A particle in a polyiamond of 31 triangles

·· ·· ▲A ·· ·· ·· ·· ·· ▲B ··
·· ▲C ▼D ▲E ▼F ▲G ▼H ▲I ▼J ▲K
·· ▼L ▲M ▼N ▲O ▼P ▲Q ▼R ·· ▼S
·· ▲T ▼U ▲V ▼W ▲X ▼Y ▲Z ·· ··
▲a ▼b ·· ▼c ▲d ▼e ·· ·· ·· ··

These equilateral triangles of side 1 are joined along their common edges. Bound the lowest eigenvalue λ₁ of the continuum −∇² with hard walls. Then enclose the next levels.

Bounds are rounded outwards (lower ones down, upper ones up), and the tabulated levels μ are rounded down. Gaps and ratios come from the printed bounds.

The area is 31√3/4, so Faber–Krahn gives λ₁ ≥ 1.353. Along the three lattice directions, chord lengths ℓ are at most (5, 4, 4) in E and X; (4, 4, 4) in M, N, O, U, V and W; (5, 4, 3) in F, G, Q and Y. Each chord costs at least π²/ℓ², |∇ψ|² is 2/3 of the three squared derivatives' sum, and no triangle, listed or not, has a smaller Σ1/ℓ² than the first, so λ₁ ≥ (2π²/3)(1/25 + 1/16 + 1/16) ≥ 1.085.

Crouzeix–Raviart functions are linear on each triangle and match only at edge midpoints. Their lowest level μ obeys μu = 16u − 4s, where s sums u over the other edges of an edge's two triangles. By Collatz–Wielandt, the largest s/u for any positive u on the 36 inner edges bounds μ from below:

edge | u | s | s/u ≤
AD | 20 | 24 + 46 = 70 | 3.500
BJ | 7 | 17 + 8 = 25 | 3.572
CD | 24 | 20 + 20 + 46 = 86 | 3.584
CL | 20 | 24 + 45 = 69 | 3.450
DE | 46 | 20 + 24 + 45 + 73 = 162 | 3.522
EF | 45 | 46 + 73 + 42 = 161 | 3.578
EN | 73 | 46 + 45 + 77 + 94 = 262 | 3.590
FG | 42 | 45 + 37 + 68 = 150 | 3.572
GH | 37 | 42 + 68 + 22 = 132 | 3.568
GP | 68 | 42 + 37 + 92 + 73 = 244 | 3.589
HI | 22 | 37 + 17 + 23 = 77 | 3.500
IJ | 17 | 7 + 22 + 23 + 8 = 60 | 3.530
IR | 23 | 22 + 17 + 43 = 82 | 3.566
JK | 8 | 7 + 17 + 3 = 27 | 3.375
KS | 3 | 8 | 2.667
LM | 45 | 20 + 77 + 62 = 159 | 3.534
MN | 77 | 73 + 45 + 62 + 94 = 274 | 3.559
MU | 62 | 45 + 77 + 38 + 62 = 222 | 3.581
NO | 94 | 73 + 77 + 92 + 95 = 337 | 3.586
OP | 92 | 68 + 94 + 95 + 73 = 330 | 3.587
OW | 95 | 94 + 92 + 78 + 77 = 341 | 3.590
PQ | 73 | 68 + 92 + 43 + 58 = 261 | 3.576
QR | 43 | 23 + 73 + 58 = 154 | 3.582
QY | 58 | 73 + 43 + 59 + 33 = 208 | 3.587
TU | 38 | 62 + 12 + 62 = 136 | 3.579
Tb | 12 | 38 + 4 = 42 | 3.500
UV | 62 | 62 + 38 + 78 + 44 = 222 | 3.581
VW | 78 | 95 + 62 + 44 + 77 = 278 | 3.565
Vc | 44 | 62 + 78 + 17 = 157 | 3.569
WX | 77 | 95 + 78 + 59 + 43 = 275 | 3.572
XY | 59 | 58 + 77 + 43 + 33 = 211 | 3.577
Xe | 43 | 77 + 59 + 17 = 153 | 3.559
YZ | 33 | 58 + 59 = 117 | 3.546
ab | 4 | 12 | 3.000
cd | 17 | 44 + 17 = 61 | 3.589
de | 17 | 43 + 17 = 60 | 3.530

So μ ≥ 16 − 4×341/95 = 156/95, from OW. Liu's bound 1/λ₁ ≤ 1/μ + (0.1893h)² allows for what such functions miss on triangles of side h. With h = 1 it gives λ₁ ≥ 1.550. From above, take a continuous piecewise linear ψ with these values on the lattice with h = 1/2, where dots lie on the wall:

             ·                       ·
           ·   ·                   ·   ·
         ·   2   ·   ·   ·   ·   ·   0   ·
       ·   4   7   8   8   6   4   2   0   ·
     ·   4   9  13  14  13   9   4   ·   0   ·
       ·   7  13  17  17  13   7   ·   ·   ·
         ·   9  15  17  15   9   ·       ·
       ·   4   9  13  13   9   3   ·
     ·   1   ·   7   9   7   ·   ·   ·
   ·   0   ·   ·   4   4   ·
 ·   ·   ·       ·   ·   ·

With Σψ² = 3633 and Σψψ′ = 9562 over neighbouring pairs, λ₁ ≤ 32(10899 − 9562)/(10899 + 9562) ≤ 2.092. On finer meshes, the same two methods give:

h | edges | μ | lower | upper | gap/upper | time
1/2 | 165 | 1.861 | 1.830 | 2.081 | 12% | 10 ms
1/4 | 702 | 1.9174 | 1.909 | 1.991 | 4.1% | 20 ms
1/8 | 2892 | 1.9374 | 1.935 | 1.964 | 1.5% | 50 ms
1/16 | 11736 | 1.9447 | 1.9441 | 1.9541 | 0.51% | 0.8 s (also bounding λ₂ to λ₉)

The finest mesh also proves λ₂ ≥ ρ = 4.55. For a normalized trial state u of energy Λ < ρ and a field σ with div σ = −Λu, let η² = ∫|σ − ∇u|². Lehmann–Goerisch gives 1/λ₁ ≤ 1/Λ + ρη²/(Λ²(ρ − Λ)).

degree | triangles | η² | lower | upper Λ | gap/upper | time
2 | 124 | 0.017 | 1.932 | 1.962 | 1.5% | 10 ms
4 | 124 | 0.0037 | 1.9449 | 1.9514 | 0.33% | 20 ms
2 | 264, graded | 0.00265 | 1.9468 | 1.9515 | 0.24% | 20 ms
4 | 404, graded | 1.83×10⁻⁵ | 1.949053 | 1.949086 | 0.0017% | 50 ms

With λ₆ ≥ 9.03 and five trial states of degree 4, the matrix form of the same bound gives:

level | Liu, h = 1/16 | lower | upper | upper over λ₁'s
2 | 4.556 | 4.57037 | 4.57053 | 2.34
3 | 4.817 | 4.82982 | 4.82998 | 2.48
4 | 7.685 | 7.7334 | 7.7359 | 3.97
5 | 8.352 | 8.3805 | 8.3823 | 4.30